Casimir inequalities for the spin-(½, ½, 1, ½) Heisenberg ladder with columnar dimerization

Each cell n ∈ ℤ has spins aₙ, bₙ, cₙ and dₙ of lengths ½, ½, 1 and ½ (ħ = 1), and

H = Σₙ [2 (aₙ·cₙ + bₙ·dₙ) + 3 (cₙ·aₙ₊₁ + dₙ·bₙ₊₁) + 4 (aₙ·bₙ + cₙ·dₙ)].

Bound the ground-state energy per cell, e, in exact rationals by adding angular momenta.

Bounds and percentage ranges are rounded outwards (lower ends down, upper ends up), but a fraction's decimal after ≈ is rounded to the nearest. The gap and percentages come from the printed bounds.

Averaged over n, let x = ⟨aₙ·cₙ⟩, y = ⟨bₙ·dₙ⟩, z = ⟨cₙ·aₙ₊₁⟩, u = ⟨dₙ·bₙ₊₁⟩, v = ⟨aₙ·bₙ⟩ and w = ⟨cₙ·dₙ⟩, so that e = 2x + 2y + 3z + 3u + 4v + 4w. A block here is two groups of spins, with one coupling inside each and one between them. The pairs in a group of total length A add up to [A(A + 1) − Σs(s + 1)]/2, and groups of lengths A ≥ B have a scalar product in [−B(A + 1), AB]. A block's lowest level is a linear inequality on the means, and a linear program combines these.

Single bonds give x ≥ −1, y ≥ −3/4, z ≥ −1, u ≥ −3/4, v ≥ −3/4 and w ≥ −1, so e ≥ −2 − 3/2 − 3 − 9/4 − 3 − 4 = −63/4 = −15.75.

Blocks of three spins:
- a₂·(c₁ + c₂) ≥ −½×(2 + 1), so x + z ≥ −3/2 (the last optimum had −2).
- a₁·(b₁ + c₁) ≥ −½×(3/2 + 1), so x + v ≥ −5/4 (was −7/4).
- d₁·(b₁ + b₂) ≥ −½×(1 + 1), so y + u ≥ −1 (was −3/2).
- d₁·(b₁ + c₁) ≥ −½×(3/2 + 1), so y + w ≥ −5/4 (was −7/4).
- a₂·(c₁ + b₂) ≥ −½×(3/2 + 1), so z + v ≥ −5/4 (was −7/4).
- d₁·(c₁ + b₂) ≥ −½×(3/2 + 1), so u + w ≥ −5/4 (was −7/4).
Then e = (1/2)(x + z) + (3/2)(x + v) + (1/2)(y + u) + (3/2)(y + w) + (5/2)(z + v) + (5/2)(u + w) ≥ −3/4 − 15/8 − 1/2 − 15/8 − 25/8 − 25/8 = −45/4 = −11.25. An optimal point is x = −3/4, y = −1/2, z = −3/4, u = −1/2, v = −1/2, w = −3/4.

Blocks of four spins:
- a₂·(c₁ + b₂ + c₂) ≥ −½×(5/2 + 1), so x + z + v ≥ −7/4 (was −2).
- d₁·(b₁ + c₁ + b₂) ≥ −½×(2 + 1), so y + u + w ≥ −3/2 (was −7/4).
Then e = (x + z + v) + (x + v) + (y + u + w) + (y + w) + 2(z + v) + 2(u + w) ≥ −7/4 − 5/4 − 3/2 − 5/4 − 5/2 − 5/2 = −43/4 = −10.75. An optimal point is x = −1/2, y = −1/4, z = −1/2, u = −1/4, v = −3/4, w = −1. Such blocks of five or six gain nothing in x, y, z, u, v and w alone.

All two-group blocks of up to six among seven consecutive spins (ordered a₁, b₁, c₁, d₁, a₂, …), with 24 unknowns, stay at −43/4.

From above, take products of blocks in which two groups at full length are coupled to their least total spin. The projection theorem gives the moments, and a bond between blocks has their product. Periods of 1 and 2 cells were searched.
- Single spins, repeated every cell: point a₁, d₁ up and b₁, c₁ down. Then x = −1/2, y = −1/4, z = −1/2, u = −1/4, v = −1/4 and w = −1/2, so e ≤ −27/4 = −6.75.
- Pairs, repeated every cell: couple c₁ with d₁ to total spin ½, pointing down, so that ⟨c₁·d₁⟩ = −1, ⟨cᶻ₁⟩ = −2/3 and ⟨dᶻ₁⟩ = 1/6; point a₁ up and b₁ down. Then x = −1/3, y = −1/12, z = −1/3, u = −1/12, v = −1/4 and w = −1, so e ≤ −85/12 ≈ −7.0833.
- Up to five spins, repeated every cell: couple c₁ + b₂ (spin 3/2) with d₁ + a₂ (spin 1) to total spin ½, pointing up, so that, for example, ⟨c₁·d₁⟩ = −5/6, ⟨d₁·b₂⟩ = −5/12, ⟨cᶻ₁⟩ = 5/9, ⟨bᶻ₂⟩ = 5/18 and ⟨dᶻ₁⟩ = −1/6. Then x = −5/54, y = −5/108, z = −5/6, u = −5/12, v = −5/12 and w = −5/6, so e ≤ −325/36 ≈ −9.0278.

Numerically, locally translation-invariant density matrices on 9 spins certify e ≥ −9.738 (0.6 s for the best cluster tried), and a matrix-product state of bond dimension 32 certifies e ≤ −9.682 (0.5 s). The gap between the rational bounds −43/4 and −325/36 is 1.72, about 18% of |e| ≈ 9.682. By the numerical bounds, the rational lower bound's own error is 58 to 63% of that gap.

The matrix-product state has x = −0.4758, y = −0.2261, z = −0.6792, u = −0.3253, v = −0.4542 and w = −0.8622 (uncertified). Its excess over −43/4 is the sum of each inequality's slack times its multiplier:

inequality | slack | multiplier | product
x + z + v ≥ −7/4 | 0.1408 | 1 | 0.1408
x + v ≥ −5/4 | 0.3200 | 1 | 0.3200
y + u + w ≥ −3/2 | 0.0864 | 1 | 0.0864
y + w ≥ −5/4 | 0.1617 | 1 | 0.1617
z + v ≥ −5/4 | 0.1166 | 2 | 0.2332
u + w ≥ −5/4 | 0.0625 | 2 | 0.1250

These products, from the rounded means, add up to 1.0671.

With coupling J on the v and w bonds, e = 2x + 2y + 3z + 3u + Jv + Jw. The inequalities above give:

J | optimal x, y, z, u, v, w | e ≥
0 to 3 | −1/2, −1/4, −1, −3/4, −1/4, −1/2 | −27/4 − (3/4)J
3 to 12 | −1/2, −1/4, −1/2, −1/4, −3/4, −1 | −15/4 − (7/4)J